Zero-point energy of ⁶⁴Zn³⁵Cl from local energies

The ²Σ⁺ state of ⁶⁴Zn³⁵Cl, not rotating and with electron spin ignored, is modelled in cm⁻¹ on the whole line by

H = −1.462 d²/dx² + V, V = 25230y² − 1100y³ + 1400y⁴, y = 1 − e⁻ˣ < 1.

Here x = 1.4(r − 2.156) for a bond length r in Å, and the reduced mass 22.604 u gives the kinetic coefficient K = 1.462. V was fitted to CCSD(T)/def2-TZVPP energies from 1.96 to 2.55 Å (rms error 0.7 cm⁻¹ about its unrounded minimum) and made to keep a single well outside that range; the rounded numbers define H.

Enclose the lowest eigenvalue E₀, and test the spectroscopic formulas for ⁶⁴Zn³⁵Cl against it. All claims are about this model, not about experiment.

Bounds, including any figure marked "at least", are rounded outwards (lower ones down, upper ones up). Slacks and percentages come from the printed numbers.

Expanding, V = 25230(x² − 1.044x³ + 0.7042x⁴ + …). Perturbation theory then gives levels Y₀₀ + ωₑ(v + ½) − ωₑxₑ(v + ½)², with ωₑ = 2√(1.462·25230) = 384.115920, ωₑxₑ = 1.441135 and Dunham's constant Y₀₀ = 0.037782.

A Morse curve D(y − η)² has levels (2v + 1)√(KD)(1 − η) − K(v + ½)². With D = 25020 and η = 5×10⁻⁵, V minus that curve is about −6.255×10⁻⁵ + 2.502y + 210y² − 1100y³ + 1400y⁴, which is at least −0.008 (lowest at y = −0.006). So

E₀ ≥ √(1.462·25020)·0.99995 − 1.462/4 − 0.008 ≥ 190.87.

For A = d/dx + W(y), H = K A†A + U with U = V − KW² + K(1 − y)dW/dy, so E₀ ≥ min U. A linear W repeats the Morse comparison. A term wy² in W would cancel the −1100y³ at w ≈ −2.86, and keeps U bounded below for |w| < √(1400/1.462) = 30.9. Take

W = −0.52177 + 131.404y − 2.86y²,
U ≈ 191.7146 + 0.001945y − 10.37y² − 1.116y³ + 1388y⁴.

U has minima 191.6954 at y = −0.061 and 191.6951 at y = 0.061, so E₀ ≥ 191.695. That removes 95% of the Morse bound's slack. It is still 0.040 under the best upper bound below, 191.7352337. In an uncertified grid solution the discarded K⟨A†A⟩ accounts for 2.3×10⁻⁵ cm⁻¹, and the rest is the mean of U above the bound.

From above, take φ = exp(−130.97x − 131.5e⁻ˣ). Integrating by parts, 263⟨yⁿ⁺¹⟩ = (1.06 − n)⟨yⁿ⟩ + n⟨yⁿ⁻¹⟩, so ⟨y⟩ = 0.004030, ⟨y²⟩ = 0.0038032009, ⟨y³⟩ = 1.7056×10⁻⁵ and ⟨y⁴⟩ = 4.3257×10⁻⁵. The kinetic energy is 1.462·130.97/2, and

E₀ ≤ ⟨H⟩ ≈ 95.739070 + 95.954758 − 0.018762 + 0.060559, at most 191.73563.

The local energy Hφ/φ ≈ 191.842 + 11.54y − 51.27y² − 1100y³ + 1400y⁴ has variance σ² = 0.44604. Also V ≥ 25000y², which puts E₁ above 570.2. Temple's inequality, E₀ ≥ ⟨H⟩ − σ²/(E₁ − ⟨H⟩), then lowers ⟨H⟩ by 0.44604/(570.2 − 191.73563) ≈ 0.001179, to E₀ ≥ 191.73444.

Now multiply φ by a polynomial F(y). Any positive ψ gives Barta's bound E₀ ≥ min Hψ/ψ, which is the factorization with W = −ψ′/ψ; a linear program chooses F for it. Temple's bound uses the F of lowest energy (Ritz's). Each slack is the distance below 191.7352337, relative to the anharmonic shift |E₀ − ωₑ/2| = 0.323.

degree ≤ | Barta | slack | Temple | slack | Ritz (upper) | time
0 | 123.94 | 21000% | 191.73444 | 0.25% | 191.73563 | 200 ms
2 | 189.55 | 677% | 191.73443 | 0.25% | 191.73561 | 400 ms
4 | 191.707 | 8.7% | 191.7352335 | 6.2×10⁻⁵% | 191.7352337 | 500 ms
6 | 191.735179 | 0.017% | 191.7352336 | 3.1×10⁻⁵% | 191.7352337 | 800 ms
8 | 191.7352301 | 0.0011% | 191.7352336 | 3.1×10⁻⁵% | 191.7352337 | 1.1 s

Barta's certificate for degree ≤ 4 is F = 1 − 0.0083y + 0.042y² + 0.979y³ + 0.45y⁴. Its local energy dips to 191.7077 at y = −0.060 and 191.7078 at y = 0.060, while φ has an rms width of 0.062 in y. Sturm's theorem shows that neither F nor (H − 191.707)(Fφ)/φ has a root with y ≤ 1.

Barta's bound passes Temple's for φ alone at degree 6. For ⁶⁴Zn³⁵Cl the best enclosure is 191.7352336 ≤ E₀ ≤ 191.7352337 cm⁻¹. Hence ωₑ/2 = 192.058 is too high by at least 0.32, ωₑ/2 − ωₑxₑ/4 = 191.6977 is too low by at least 0.037 and ωₑ/2 − ωₑxₑ/4 + Y₀₀ = 191.735458 is too high by at least 0.00022.

Gaps and ratios use the printed bounds unless stated. Intermediate decimals and uncertified values are each rounded from full precision. The final lower bound is the table's at degree 6, and the worked certificates are lower rungs.